Sturmian bounds for He₂H₈¹¹⁺ as a piece of the honeycomb lattice

Nuclei 1–10, of charges 1, 1, 1, 1, 2, 2, 1, 1, 1, 1, are fixed in the xy plane at (0,1), (1,0), (3,0), (3,2), (4,1), (6,1), (7,0), (7,2), (9,0) and (10,1), with x in units of 0.25 and y in units of 0.25√3. An electron in ℝ³, at distances r₁, …, r₁₀ from them, has H = −½Δ − 1/r₁ − 1/r₂ − 1/r₃ − 1/r₄ − 2/r₅ − 2/r₆ − 1/r₇ − 1/r₈ − 1/r₉ − 1/r₁₀ in atomic units. We enclose its ground energy E.

Bounds are rounded outwards (lower ones down, upper ones up), and the ratios Mv/v up for E's lower bound and down for its upper one. Gaps and percentages of −E come from the printed bounds.

The point group C₂v makes the sites within {1,10}, {2,9}, {3,7}, {4,8} and {5,6} equivalent. The table gives the distances Rᵢⱼ, the potential of the other charges Zⱼ, and ⟨H⟩ (rounded up) in each nucleus's own 1s orbital. Distances, overlaps and matrices are shown rounded, but used unrounded.
site | to 1,10 | to 2,9 | to 3,7 | to 4,8 | to 5,6 | Σ Zⱼ/Rᵢⱼ | 1s energy
1 | 2.5 | 0.5, 2.29 | 0.866, 1.80 | 0.866, 1.80 | 1, 1.5 | 9.59 | −7.40
2 | 0.5, 2.29 | 2 | 0.5, 1.5 | 1, 1.73 | 0.866, 1.32 | 11.0 | −7.83
3 | 0.866, 1.80 | 0.5, 1.5 | 1 | 0.866, 1.32 | 0.5, 0.866 | 13.6 | −8.73
4 | 0.866, 1.80 | 1, 1.73 | 0.866, 1.32 | 1 | 0.5, 0.866 | 12.5 | −8.51
5 | 1, 1.5 | 0.866, 1.32 | 0.5, 0.866 | 0.5, 0.866 | 0.5 | 13.9 | −13.3
Site 5 gives E ≤ −13.3, and merging all 12 units of charge gives E ≥ −72.

In the inner product of −½Δ + k²/2, k/rᵢ = Σₙ Pᵢₙ/n, where Pᵢₙ projects on the n² Sturmians of shell n about site i (hydrogen orbitals, all with exponent k). So H ≥ −k²/2 exactly when K = Σ ZᵢPᵢₙ/n is at most k (Birman–Schwinger). Past shell N, replacing 1/n by 1/(N+1) raises K and gives a lower bound on E, while replacing it by 0 gives an upper bound. As Σₙ Pᵢₙ = 1, either leaves a finite matrix.

For N = 1, K ≤ 6 + ½Σ ZᵢPᵢ₁, and that sum's nonzero eigenvalues are those of Mᵢⱼ = S(Rᵢⱼ)Zⱼ, with the overlap S(R) = (1+kR)e^(−kR). For a positive v, the top one lies between the least and greatest (Mv)ᵢ/vᵢ (Collatz–Wielandt). At k = 7.3, S(0.5) = 0.121, S(0.866) = 0.013, S(1) = 0.0056, S(1.32) = 0.00068 and the rest are under 0.0005. Here are M, with its columns summed over equivalent sites, and a v:
M | 1,10 | 2,9 | 3,7 | 4,8 | 5,6 | v | Mv/v
1 | 1.000 | 0.121 | 0.013 | 0.013 | 0.012 | 1 | 1.159
2 | 0.121 | 1.000 | 0.121 | 0.006 | 0.028 | 1 | 1.276
3 | 0.013 | 0.121 | 1.006 | 0.014 | 0.268 | 1 | 1.422
4 | 0.013 | 0.006 | 0.014 | 1.006 | 0.268 | 1 | 1.307
5 | 0.006 | 0.014 | 0.134 | 0.134 | 2.242 | 1 | 2.530
So K ≤ 6 + 2.530/2 ≤ 7.3, and E ≥ −26.645.
For the upper bound, K ≥ Σ ZᵢPᵢ₁. At k = 3.65, S(0.5) = 0.455, S(0.866) = 0.176, S(1) = 0.121, S(1.32) = 0.047, S(1.5) = 0.027, S(1.73) = 0.013, S(1.80) = 0.011, S(2) = 0.0056, S(2.29) = 0.0022 and S(2.5) = 0.0011. Here are M, with its columns summed over equivalent sites, and a v:
M | 1,10 | 2,9 | 3,7 | 4,8 | 5,6 | v | Mv/v
1 | 1.001 | 0.458 | 0.187 | 0.187 | 0.296 | 2 | 3.953
2 | 0.458 | 1.006 | 0.483 | 0.134 | 0.446 | 3 | 3.676
3 | 0.187 | 0.483 | 1.121 | 0.223 | 1.264 | 5 | 3.982
4 | 0.187 | 0.134 | 0.223 | 1.121 | 1.264 | 5 | 3.773
5 | 0.148 | 0.223 | 0.632 | 0.632 | 2.911 | 9 | 3.720
So K reaches 3.676 ≥ 3.65, and E ≤ −6.66125.

More shells, with k tuned, give these bounds in interval arithmetic. Only functions invariant under C₂v are needed, as the ground state is positive.
N | functions | tail 12/(N+1) | lower | upper | gap/(−E) | time
1 | 5 | 6 | −25.7 | −6.8 | 124% | 30 ms
2 | 20 | 4 | −17.8 | −10.3 | 49% | 20 ms
3 | 50 | 3 | −16.1 | −12.7 | 22% | 20 ms
4 | 100 | 12/5 | −15.6 | −14.1 | 9.8% | 30 ms
6 | 280 | 12/7 | −15.33 | −15.08 | 1.6% | 70 ms
8 | 600 | 4/3 | −15.289 | −15.213 | 0.50% | 0.3 s
12 | 1820 | 12/13 | −15.273 | −15.252 | 0.14% | 3.1 s
From N = 8 to 12 the gap falls like N^−3.2. The upper bound passes site 5's −13.3 by N = 4. An uncertified Ritz calculation in 484 Gaussians gives −15.265.

A cut only misprices the weight beyond it. Here, uncertified, are the N = 12 trial state's weights ⟨Pᵢₙ⟩ in percent, the Gaussians' ⟨1/rᵢ⟩ = −∂E/∂Zᵢ, and the same derivative of the N = 2 lower bound.
site | n=1 | 2 | 3 | 4 | 5 | 6 | n>6 | ⟨1/rᵢ⟩ | at N=2
1 | 0.4 | 3.5 | 14.2 | 27.7 | 27.1 | 14.4 | 12.7 | 0.830 | 1.57
2 | 1.2 | 7.7 | 22.3 | 31.5 | 21.6 | 8.3 | 7.4 | 0.965 | 1.60
3 | 10.4 | 31.1 | 36.2 | 15.8 | 3.7 | 1.2 | 1.6 | 1.54 | 1.93
4 | 8.2 | 29.7 | 37.9 | 17.1 | 4.1 | 1.3 | 1.7 | 1.48 | 1.90
5 | 47.9 | 36.2 | 12.7 | 2.2 | 0.5 | 0.1 | 0.4 | 2.55 | 3.42
So ⟨−½Δ⟩ ≈ −15.27 + 2×0.830 + 2×0.965 + 2×1.54 + 2×1.48 + 4×2.55 ≈ 4.6. Cutting only some sites from 8 shells to 2 drops the lower bound from −15.29 to −16.15 for {1,10} (5.6% of −E), −15.95 for {2,9} (4.3%), −15.50 for {4,8} (1.4%), −15.48 for {3,7} (1.2%) and −15.36 for {5,6} (0.46%).

Multiplying every length by t, at N = 8, with the nuclear repulsion U ≥ 74.46/t:
t | E | gap/(−E) | E + U at least
0.25 | [−36.155, −36.130] | 0.069% | 261
0.5 | [−24.265, −24.229] | 0.15% | 124
0.75 | [−18.628, −18.574] | 0.29% | 80.6
1 | [−15.289, −15.213] | 0.50% | 59.1
1.25 | [−13.07, −12.96] | 0.85% | 46.4
1.5 | [−11.47, −11.33] | 1.2% | 38.1
2 | [−9.34, −9.09] | 2.8% | 27.8
E rises with t (Lieb–Simon), so each row's lower bound holds out to the next, starting from −72 at t = 0. That keeps E + U above He⁺'s −2 for all t ≤ 2.